Density-matrix bounds for silicon tetrachloride (SiCl₄) as the Si–Cl1 bond stretches, (8e, 8o)

The model geometry is Td, with these bond lengths in Å: each Si–Cl 2.01. From there Si–Cl1 is set to r = 1.7, 2.01, 2.4, 2.9, 3.4, 4 and 5 Å, the pieces moving rigidly. At each point H is the Coulomb Hamiltonian of 8 electrons in the 8 natural orbitals of a ¹A′ CASSCF/6-31G solution, with 37 inner orbitals (24 a′, 13 a″) kept full. This finite model is defined by its integrals in double precision, and its lower bounds say nothing about the continuum.

Orbitals at 2.01 Å (Cs labels; main atomic weights):
1 (a′): σ(Si–Cl); Cl 3p 56%, Si 3s 40%
2 (a′): σ(Si–Cl1); Cl1 3p 56%, Si 3p 23%
3 (a′): σ(Si–Cl2); Cl2 3p 50%, Cl3/Cl4 3p 25%
4 (a″): σ(Si–Cl3, Si–Cl4); Cl3/Cl4 3p 75%, Si 3p 23%
5 (a′): σ*(Si–Cl); Si 3s 49%, Cl 3p 43%
6 (a′): σ*(Si–Cl1); Si 3p 50%, Cl1 3p 15%, non-valence 18%
7 (a′): σ*(Si–Cl2); Si 3p 50%, Cl2 3p 14%, non-valence 18%
8 (a″): σ*(Si–Cl3, Si–Cl4); Si 3p 50%, Cl3/Cl4 3p 22%, non-valence 18%

E(r) is H's lowest singlet eigenvalue, in millihartree (mEh) from −2126.843 hartree. The correlation energy will mean its depth below the restricted Hartree–Fock solution of H that is reached from Φ, the closed-shell determinant of these orbitals with most weight in that state. How do the lower bounds hold up along this path, and do MP2 or coupled cluster fall below them?

Energy bounds are rounded outwards (lower ones down, upper ones up), and MP2, CCSD and CCSD(T) energies towards E. The bounds' gaps, and the percentages that follow, come from the printed numbers.

⟨H⟩ is linear in the one- and two-electron density matrices (the moments), so its minimum under conditions that every state obeys is a lower bound, here certified in interval arithmetic. The minimizing moments are called the optimum. With annihilators a, occupations n = a†a and their total N, ⟨B†B⟩ ≥ 0 for any linear combination B of monomials aa (D), a†a† (Q) or a†a (G). For aaa (T1) or a†aa (T2), the three-electron terms cancel in ⟨B†B + BB†⟩ ≥ 0. The moments are spin-invariant, and obey the sum rules ⟨X(N − 8)⟩ = ⟨XS_z⟩ = 0 for X = 1 or a†a.

Full CI gives the trial state Ψ (¹A′), which is numerically exact, so the gaps below are the lower bounds' own slack.
r | natural occupations | weight of Φ | correlation energy | E ≤
1.7 Å | 1.99 1.98 1.98 1.98 0.02 0.01 0.01 0.01 | 0.97 | 40.1 | 75.504
2.01 Å | 1.98 1.98 1.98 1.98 0.03 0.01 0.01 0.01 | 0.96 | 46.1 | −46.322
2.4 Å | 1.98 1.98 1.98 1.95 0.05 0.02 0.02 0.02 | 0.95 | 54.9 | −48.023
2.9 Å | 1.98 1.98 1.98 1.86 0.15 0.02 0.02 0.02 | 0.90 | 70.5 | −4.110
3.4 Å | 1.98 1.98 1.98 1.64 0.37 0.02 0.02 0.02 | 0.79 | 96.9 | 28.295
4 Å | 1.98 1.98 1.98 1.31 0.69 0.02 0.01 0.01 | 0.64 | 137 | 42.650
5 Å | 1.98 1.98 1.98 1.07 0.93 0.02 0.01 0.01 | 0.52 | 182 | 45.788

Lower bounds, with each gap as a share of the correlation energy:
r | DQ | DQG | DQG+T1 | DQG+T1+T2
1.7 Å | −38.8 (285%) | 65.01 (26%) | 73.581 (4.8%) | 75.422 (0.20%)
2.01 Å | −179.5 (289%) | −58.40 (26%) | −48.56 (4.9%) | −46.433 (0.24%)
2.4 Å | −188.6 (256%) | −60.62 (23%) | −50.59 (4.7%) | −48.175 (0.28%)
2.9 Å | −140.7 (194%) | −16.95 (18%) | −7.09 (4.2%) | −4.308 (0.28%)
3.4 Å | −112.6 (145%) | 15.18 (14%) | 24.86 (3.5%) | 28.073 (0.23%)
4 Å | −105.3 (108%) | 29.70 (9.5%) | 39.07 (2.6%) | 42.421 (0.17%)
5 Å | −110.2 (86%) | 33.03 (7.0%) | 42.29 (1.9%) | 45.553 (0.13%)
mean seconds | 0.1 | 0.2 | 0.5 | 4.1

Next is the DQG optimum, uncertified. An eigenvalue is the least value of a condition's mean square over B with coefficients of norm 1 (– if above −10⁻⁵).
r | DQG gap | largest difference from Ψ's occupations | T1 eigenvalue | T2 eigenvalue | gap closed by T1
1.7 Å | 10.494 | 0.0058 | −0.0065 | −0.0094 | 82%
2.01 Å | 12.078 | 0.0068 | −0.0081 | −0.012 | 81%
2.4 Å | 12.597 | 0.0078 | −0.0090 | −0.014 | 80%
2.9 Å | 12.84 | 0.0084 | −0.0094 | −0.014 | 77%
3.4 Å | 13.115 | 0.0084 | −0.0094 | −0.014 | 74%
4 Å | 12.95 | 0.0077 | −0.0091 | −0.014 | 72%
5 Å | 12.758 | 0.0077 | −0.0089 | −0.013 | 73%

At 2.01 Å, Ψ has the leading weights |22220000⟩ 0.964, |12211001⟩ 0.0036, |11221100⟩ 0.0036 (digits are occupations of that point's natural orbitals, in order). The DQG optimum violates T1, for example on orbitals 1 [σ(Si–Cl)], 2 [σ(Si–Cl1)], 5 [σ*(Si–Cl)], 6 [σ*(Si–Cl1)] and 7 [σ*(Si–Cl2)]. Take B₁ = a₇↓a₅↑a₂↑ and B₂ = a₇↓a₆↑a₁↑ (braces are anticommutators).
rounded mean of | Ψ | DQG
{B₁†, B₁} = n₂↑n₅↑n₇↓ + (1−n₂↑)(1−n₅↑)(1−n₇↓) = 1 − n₂↑ − n₅↑ − n₇↓ + n₂↑n₅↑ + n₂↑n₇↓ + n₅↑n₇↓ | 0.0080 | 0.0095
{B₂†, B₂} = n₁↑n₆↑n₇↓ + (1−n₁↑)(1−n₆↑)(1−n₇↓) | 0.0062 | 0.0001
{B₁†, B₂} = [n₇↓ + (1−n₇↓)]a†₂↑a†₅↑a₆↑a₁↑ = a†₂↑a†₅↑a₆↑a₁↑ | 0.0044 | 0.0046
In the last column the cross term's size exceeds the Cauchy–Schwarz limit √(0.0095×0.0001) = 0.0010. For B = B₁ − 2B₂, ⟨B†B + BB†⟩ = 0.0095 + 4×0.0001 − 4×0.0046 = −0.0085, against 0.0152 in Ψ. Alone, this 2×2 block gives E ≥ −58.30, closing 0.8% of the gap.

That optimum also violates T2, for example on orbitals 1 [σ(Si–Cl)], 2 [σ(Si–Cl1)] and 8 [σ*(Si–Cl3, Si–Cl4)]. Take B₁ = a†₁↓a₈↓a₂↑ and B₂ = a†₂↓a₈↓a₁↑.
rounded mean of | Ψ | DQG
{B₁†, B₁} = (1−n₁↓)n₂↑n₈↓ + n₁↓(1−n₂↑)(1−n₈↓) = n₁↓ − n₁↓n₂↑ − n₁↓n₈↓ + n₂↑n₈↓ | 0.0079 | 0.0084
{B₂†, B₂} = n₁↑(1−n₂↓)n₈↓ + (1−n₁↑)n₂↓(1−n₈↓) | 0.0056 | −0.0004
{B₁†, B₂} = −[n₈↓ + (1−n₈↓)]a†₂↑a†₂↓a₁↓a₁↑ = −a†₂↑a†₂↓a₁↓a₁↑ | −0.0029 | −0.0035
The last column's −0.0004 for B₂ is already impossible, and the cross term makes it worse. For B = B₁ + 2B₂, ⟨B†B + BB†⟩ = 0.0084 − 4×0.0004 − 4×0.0035 = −0.0072, against 0.0187 in Ψ. Alone, this 2×2 block gives E ≥ −58.36, closing 0.3% of the gap.

At 3.4 Å, where the DQG gap is largest in mEh, Ψ has the leading weights |22220000⟩ 0.795, |22202000⟩ 0.176, |11220110⟩ 0.0026. The DQG optimum violates T1, for example on orbitals 1 [σ(Si–Cl)], 4 [σ(Si–Cl1)], 5 [σ*(Si–Cl1)] and 6 [σ*(Si–Cl)]. Take B₁ = a₆↑a₄↑a₁↓ and B₂ = a₅↑a₄↑a₁↓.
rounded mean of | Ψ | DQG
{B₁†, B₁} = n₁↓n₄↑n₆↑ + (1−n₁↓)(1−n₄↑)(1−n₆↑) = 1 − n₁↓ − n₄↑ − n₆↑ + n₁↓n₄↑ + n₁↓n₆↑ + n₄↑n₆↑ | 0.0066 | 0.0040
{B₂†, B₂} = n₁↓n₄↑n₅↑ + (1−n₁↓)(1−n₄↑)(1−n₅↑) | 0.0026 | 0.0021
{B₁†, B₂} = [n₁↓n₄↑ − (1−n₁↓)(1−n₄↑)]a†₆↑a₅↑ = −(1 − n₁↓ − n₄↑)a†₆↑a₅↑ | 0.0033 | 0.0059
In the last column the cross term's size exceeds the Cauchy–Schwarz limit √(0.0040×0.0021) = 0.0029. For B = B₁ − B₂, ⟨B†B + BB†⟩ = 0.0040 + 0.0021 − 2×0.0059 = −0.0057, against 0.0026 in Ψ. Alone, this 2×2 block gives E ≥ 15.33, closing 1.1% of the gap.

That optimum also violates T2, for example on orbitals 1 [σ(Si–Cl)], 5 [σ*(Si–Cl1)] and 6 [σ*(Si–Cl)]. Take B₁ = a†₅↓a₅↑a₁↑ and B₂ = a†₅↓a₆↑a₁↑.
rounded mean of | Ψ | DQG
{B₁†, B₁} = n₁↑n₅↑(1−n₅↓) + (1−n₁↑)(1−n₅↑)n₅↓ = n₅↓ + n₁↑n₅↑ − n₁↑n₅↓ − n₅↑n₅↓ | 0.0023 | 0.0017
{B₂†, B₂} = n₁↑(1−n₅↓)n₆↑ + (1−n₁↑)n₅↓(1−n₆↑) | 0.0053 | 0.0012
{B₁†, B₂} = [n₁↑(1−n₅↓) − (1−n₁↑)n₅↓]a†₅↑a₆↑ = (n₁↑ − n₅↓)a†₅↑a₆↑ | 0.0020 | 0.0041
In the last column the cross term's size exceeds the Cauchy–Schwarz limit √(0.0017×0.0012) = 0.0014. For B = B₁ − B₂, ⟨B†B + BB†⟩ = 0.0017 + 0.0012 − 2×0.0041 = −0.0053, against 0.0036 in Ψ. Alone, this 2×2 block gives E ≥ 15.29, closing 0.8% of the gap.

At 5 Å, Ψ has the leading weights |22220000⟩ 0.521, |22202000⟩ 0.452, |11220110⟩ 0.0016. The DQG optimum violates T1, for example on orbitals 1 [σ(Si–Cl)], 2 [σ(Si–Cl2)], 3 [σ(Si–Cl3, Si–Cl4)] and 6 [σ*(Si–Cl)]. Take B₁ = a₃↓a₃↑a₁↑, B₂ = a₂↓a₂↑a₁↑ and B₃ = a₆↓a₆↑a₁↑.
rounded mean of | Ψ | DQG
{B₁†, B₁} = n₁↑n₃↑n₃↓ + (1−n₁↑)(1−n₃↑)(1−n₃↓) = 1 − n₁↑ − n₃↑ − n₃↓ + n₁↑n₃↑ + n₁↑n₃↓ + n₃↑n₃↓ | 0.9814 | 0.9872
{B₂†, B₂} = n₁↑n₂↑n₂↓ + (1−n₁↑)(1−n₂↑)(1−n₂↓) | 0.9814 | 0.9872
{B₃†, B₃} = n₁↑n₆↑n₆↓ + (1−n₁↑)(1−n₆↑)(1−n₆↓) | 0.0048 | 0.0009
{B₁†, B₂} = [n₁↑ + (1−n₁↑)]a†₃↑a†₃↓a₂↓a₂↑ = a†₃↑a†₃↓a₂↓a₂↑ | 0.0021 | 0.0021
{B₁†, B₃} = [n₁↑ + (1−n₁↑)]a†₃↑a†₃↓a₆↓a₆↑ = a†₃↑a†₃↓a₆↓a₆↑ | −0.0339 | −0.0376
{B₂†, B₃} = [n₁↑ + (1−n₁↑)]a†₂↑a†₂↓a₆↓a₆↑ = a†₂↑a†₂↓a₆↓a₆↑ | −0.0339 | −0.0376
For B = B₁ + B₂ + 18B₃, the last column gives ⟨B†B + BB†⟩ = 0.9872 + 0.9872 + 324×0.0009 + 2×0.0021 − 36×0.0376 − 36×0.0376 = −0.4370, against 1.0814 in Ψ. Alone, this 3×3 block, the better of two tried, gives E ≥ 33.11, closing 0.6% of the gap.

MP2, CCSD (iterated from the CISD amplitudes) and CCSD(T) are floating-point values for the same H, on the restricted Hartree–Fock solution that Φ relaxes to. A value below a lower bound is marked with the first rung that shows it. Unmarked values lie above E.
r | HOMO–LUMO gap (hartree) | MP2 | CCSD | CCSD(T)
1.7 Å | 0.80 | 86.1 | 75.71 | 75.562
2.01 Å | 0.76 | −33.7 | −46.03 | −46.239
2.4 Å | 0.58 | −31.6 | −47.56 | −47.901
2.9 Å | 0.40 | 20.7 | −3.27 | −3.931
3.4 Å | 0.28 | 67.9 | 29.95 | 28.346
4 Å | 0.20 | 100.8 | 45.4 | 41.49 < DQG+T1+T2
5 Å | 0.13 | 101.8 | 49.4 | 42.2 < DQG+T1
CCSD(T) is below this H's exact energy at 4 Å and 5 Å, at 5 Å by at least 45.553 − 42.2 = 3.353 mEh (1.8% of the correlation energy).

One point's lower bound and another's upper bound enclose E(5 Å) − E(2.4 Å), which the trial energies put at 93.811.
conditions | at least | at most | width over that
DQG | 33.03 − (−48.023) = 81.053 | 45.788 − (−60.62) = 106.408 | 27%
DQG+T1 | 42.29 − (−48.023) = 90.313 | 45.788 − (−50.59) = 96.378 | 6.5%
DQG+T1+T2 | 45.553 − (−48.023) = 93.576 | 45.788 − (−48.175) = 93.963 | 0.41%
DQG+T1+T2 proves that 2.4 Å is the lowest of these points in this orbital space, whereas DQG+T1 cannot rule out 2.01 Å. That order need not hold for the real molecule.